Temple's bound for an excited level of LiH₂⁴⁺ as a bent triatomic

Nuclei 1–3, of charges 3, 1, 1, are fixed in the xy plane with R₁₂ = 2, R₂₃ = 3 and an angle of 90° at 2, which the x axis bisects. An electron in ℝ³, at distances r₁, r₂, r₃ from them, has H = −½Δ − 3/r₁ − 1/r₂ − 1/r₃ in atomic units. We enclose the lowest level E that transforms like z under Cs, about the centroid, from a trial function's mean ⟨H⟩ and variance σ².

Bounds are rounded outwards (lower ones down, upper ones up), and gaps come from the printed numbers. Each basis's ⟨H⟩ and Eckart's numerator are rounded up, and ρ and Eckart's denominator down.

The point group is Cs, and no two sites are equivalent. The distances, which the sums use unrounded, are
site | to 1 | to 2 | to 3 | others' charge/distance, summed
1 | 0 | 2 | 3.61 | 0.777
2 | 2 | 0 | 3 | 1.83
3 | 3.61 | 3 | 0 | 1.17

All trial functions below have E's symmetry. If ρ is at most the next level of that symmetry, then ⟨(H−E)(H−ρ)⟩ ≥ 0, so E ≥ ⟨H⟩ − σ²/(ρ − ⟨H⟩) once ⟨H⟩ < ρ. Birman–Schwinger with N Sturmian shells on each of the 3 sites and a bounded tail certifies these floors under the first three such levels:
N | lowest | second | third | time
2 | −2.36 | −1.69 | −1.65 | 20 ms
4 | −1.95 | −1.27 | −1.14 | 10 ms
6 | −1.88 | −1.22 | −1.11 | 30 ms
8 | −1.86 | −1.21 | −1.10 | 70 ms
12 | −1.85 | −1.21 | −1.10 | 0.9 s
14 | −1.848 | −1.204 | −1.095 | 2.8 s
So take ρ = −1.21.

Now give each site Gaussians with exponents 0.025×2.5ʲ, j = 0–16 for p, 0–7 for d and 2–5 for f, and keep their combinations of that symmetry; the interval integrals take 1.7 s. Temple uses the Ritz vector, and Lehmann's bound is Temple's maximized over the basis, which grows in j or in angular momentum, whichever gives the smaller σ². The split is the percentage of σ² within 0.08 of a site, from 0.08 to 0.8, and beyond 0.8 (uncertified).
basis | size | ⟨H⟩ | σ² ≤ | split | Temple | Lehmann | its gap/(−E)
p, j≤4 | 15 | −1.810 | 0.226 | 1/76/23 | −2.19 | −2.04 | 12%
p, j≤6 | 21 | −1.8308 | 0.0539 | 10/53/37 | −1.918 | −1.907 | 4.1%
p, j≤8 | 27 | −1.8312 | 0.0241 | 8/11/81 | −1.870 | −1.860 | 1.6%
pd, j≤8 | 75 | −1.84504 | 0.00462 | 43/17/40 | −1.8524 | −1.8520 | 0.38%
pd, j≤11 | 84 | −1.84504 | 0.00212 | 3/8/89 | −1.8484 | −1.8477 | 0.14%
pdf, j≤11 | 120 | −1.845544 | 0.000306 | 18/9/73 | −1.84603 | −1.84597 | 0.023%
pdf, j≤16 | 135 | −1.845544 | 0.000257 | 2/11/87 | −1.84595 | −1.84589 | 0.019%
In the last row Temple's bound is 0.000257/0.636 ≈ 0.00040 under ⟨H⟩, and beats the Sturmian floor −1.848.

Raising the top exponent from 6.1 to 38 divides σ² by 2.2 and lifts Temple's bound by 0.048, while the unrounded ⟨H⟩ moves by 0.0004. In the row p, j≤4, Lehmann's vector cuts Temple's error, measured from −1.845544, 1.8-fold although only 77% of it is the wanted state; 10% is the last row's second Ritz state, at −1.20.

Leaving out some of the 135 functions moves the two unrounded bounds as follows:
left out | ⟨H⟩ rises by | Lehmann falls by
j>8 | 4.1×10⁻⁶ | 0.0036
exponents up to 0.0625 | 7.0×10⁻⁶ | 1.8×10⁻⁵
d | 0.011 | 0.0062
f | 0.00050 | 0.0016
those on {1} | 0.18 | 0.11
those on {2} | 0.0018 | 0.0035
those on {3} | 0.00014 | 0.00014

With ρ = −1.69 from N = 2, Temple's last gap would be 0.0017 in place of 0.00040. Lehmann's method with two levels under ρ = −1.1 gives E ≥ −1.84584. Its floor for the second level of this symmetry is no better than the Sturmian one, which, with the second Ritz value, puts that level in [−1.2040, −1.2020], which is [0.6415, 0.6439] above E. By Eckart's inequality, at most (⟨H⟩ − E)/(ρ − E) ≤ 0.00030/0.635 ≤ 0.00048 of the last Ritz vector's squared norm lies outside the true state. Altogether −1.84584 ≤ E ≤ −1.845544.